The Jordan–Wigner solution of a cluster–Ising model on a square

Each site has a spin ½ with Pauli matrices X, Y, Z, and a string is a product of these. Enclose the lowest eigenvalue E₀ of
  (a) H = −X₁Z₂X₃ − X₂Z₃X₄ − X₁X₃Z₄ − Z₁X₂X₄ + Y₁Y₂ + Y₂Y₃ + Y₃Y₄ + Y₁Y₄
  (b) H = −X₁Z₂X₃ + 2X₂Z₃X₄ − X₁X₃Z₄ + 2Z₁X₂X₄ + Y₁Y₂ − Y₂Y₃ − Y₃Y₄ + Y₁Y₄
  (c) H = −X₁Z₂X₃ − X₂Z₃X₄ − X₁X₃Z₄ − Z₁X₂X₄ − 2Y₁Y₂ − 2Y₂Y₃ − 2Y₃Y₄ − 2Y₁Y₄

Bounds, including intermediate ones, are rounded outwards (lower ones down, upper ones up). Percentages come from the rounded numbers as printed.

(a) Let aⱼ = Z₁⋯Zⱼ₋₁Xⱼ and bⱼ = Z₁⋯Zⱼ₋₁Yⱼ, which all anticommute and square to 1. The parity Π = Z₁Z₂Z₃Z₄ commutes with H. Then X₁Z₂X₃ = ia₃b₁, X₂Z₃X₄ = ia₄b₂, X₁X₃Z₄ = −ia₁b₃Π, Z₁X₂X₄ = −ia₂b₄Π, Y₁Y₂ = ia₁b₂, Y₂Y₃ = ia₂b₃, Y₃Y₄ = ia₃b₄, Y₁Y₄ = −ia₄b₁Π. So H = Σ Mⱼₖ iaⱼbₖ in each sector. Rotating the a's and the b's separately makes M diagonal, so the levels are Σ ±ε over its singular values ε. The level −Σε has Π = sign det M, and each change of a sign flips Π.

For Π = 1, M = [[0, 1, 1, 0], [0, 0, 1, 1], [−1, 0, 0, 1], [−1, −1, 0, 0]] and MMᵀ = [[2, 1, 0, −1], [1, 2, 1, 0], [0, 1, 2, 1], [−1, 0, 1, 2]], with characteristic polynomial x⁴ − 8x³ + 20x² − 16x + 4 = (x² − 4x + 2)². Its roots x = ε² give
  ε² = 2 − √2, so 0.765 < ε < 0.766, twice
  ε² = 2 + √2, so 1.847 < ε < 1.848, twice
As det M = 2, no mode need be excited. The lowest level is at least −0.766 − 0.766 − 1.848 − 1.848 = −5.228 and at most −5.224.

For Π = −1, M = [[0, 1, −1, 0], [0, 0, 1, −1], [−1, 0, 0, 1], [1, −1, 0, 0]] and MMᵀ = [[2, −1, 0, −1], [−1, 2, −1, 0], [0, −1, 2, −1], [−1, 0, −1, 2]], with characteristic polynomial x⁴ − 8x³ + 20x² − 16x = x(x − 4)(x − 2)². Its roots x = ε² give
  ε² = 4, so ε = 2
  ε² = 2, so ε = √2, twice
  ε² = 0, so ε = 0
As det M = 0, a zero mode fixes the parity at no cost. The lowest level is −√2 − √2 − 2 = −2 − 2√2 ≈ −4.8284.

So −5.228 ≤ E₀ ≤ −5.224, and the ground state has Π = 1. The term-by-term bound, −8, is 53% deeper than this lower bound.

(b) For Π = 1, M = [[0, 1, 1, 0], [0, 0, −1, −2], [−1, 0, 0, −1], [−1, 2, 0, 0]] and MMᵀ = [[2, −1, 0, 2], [−1, 5, 2, 0], [0, 2, 2, 1], [2, 0, 1, 5]], with characteristic polynomial x⁴ − 14x³ + 59x² − 70x + 25 = (x² − 7x + 5)². Its roots x = ε² give
  ε² = 7/2 − √29/2, so 0.898 < ε < 0.899, twice
  ε² = 7/2 + √29/2, so 2.488 < ε < 2.489, twice
As det M = 5, no mode need be excited. The lowest level is at least −0.899 − 0.899 − 2.489 − 2.489 = −6.776 and at most −6.772.

For Π = −1, M = [[0, 1, −1, 0], [0, 0, −1, 2], [−1, 0, 0, −1], [1, 2, 0, 0]] and MMᵀ = [[2, 1, 0, 2], [1, 5, −2, 0], [0, −2, 2, −1], [2, 0, −1, 5]], with characteristic polynomial x⁴ − 14x³ + 59x² − 70x + 9 = (x² − 7x + 1)(x² − 7x + 9). Its roots x = ε² give
  ε² = 7/2 − 3√5/2, so 0.381 < ε < 0.382
  ε² = 7/2 + 3√5/2, so 2.618 < ε < 2.619
  ε² = 7/2 − √13/2, so 1.302 < ε < 1.303
  ε² = 7/2 + √13/2, so 2.302 < ε < 2.303
As det M = 3, the lowest mode must be excited. The lowest level is at least −1.303 − 2.303 − 2.619 + 0.381 = −5.844 and at most −5.840.

So −6.776 ≤ E₀ ≤ −6.772, and the ground state has Π = 1. The term-by-term bound, −10, is 48% deeper than this lower bound.

(c) For Π = 1, M = [[0, −2, 1, 0], [0, 0, −2, 1], [−1, 0, 0, −2], [2, −1, 0, 0]] and MMᵀ = [[5, −2, 0, 2], [−2, 5, −2, 0], [0, −2, 5, −2], [2, 0, −2, 5]], with characteristic polynomial x⁴ − 20x³ + 134x² − 340x + 289 = (x² − 10x + 17)². Its roots x = ε² give
  ε² = 5 − 2√2, so 1.473 < ε < 1.474, twice
  ε² = 5 + 2√2, so 2.797 < ε < 2.798, twice
As det M = 17, no mode need be excited. The lowest level is at least −1.474 − 1.474 − 2.798 − 2.798 = −8.544 and at most −8.540.

For Π = −1, M = [[0, −2, −1, 0], [0, 0, −2, −1], [−1, 0, 0, −2], [−2, −1, 0, 0]] and MMᵀ = [[5, 2, 0, 2], [2, 5, 2, 0], [0, 2, 5, 2], [2, 0, 2, 5]], with characteristic polynomial x⁴ − 20x³ + 134x² − 340x + 225 = (x − 9)(x − 5)²(x − 1). Its roots x = ε² give
  ε² = 9, so ε = 3
  ε² = 5, so ε = √5, twice
  ε² = 1, so ε = 1
As det M = −15, no mode need be excited. The lowest level is −1 − √5 − √5 − 3 = −4 − 2√5 ≈ −8.4721.

So −8.544 ≤ E₀ ≤ −8.540, and the ground state has Π = 1. The term-by-term bound, −12, is 40% deeper than this lower bound.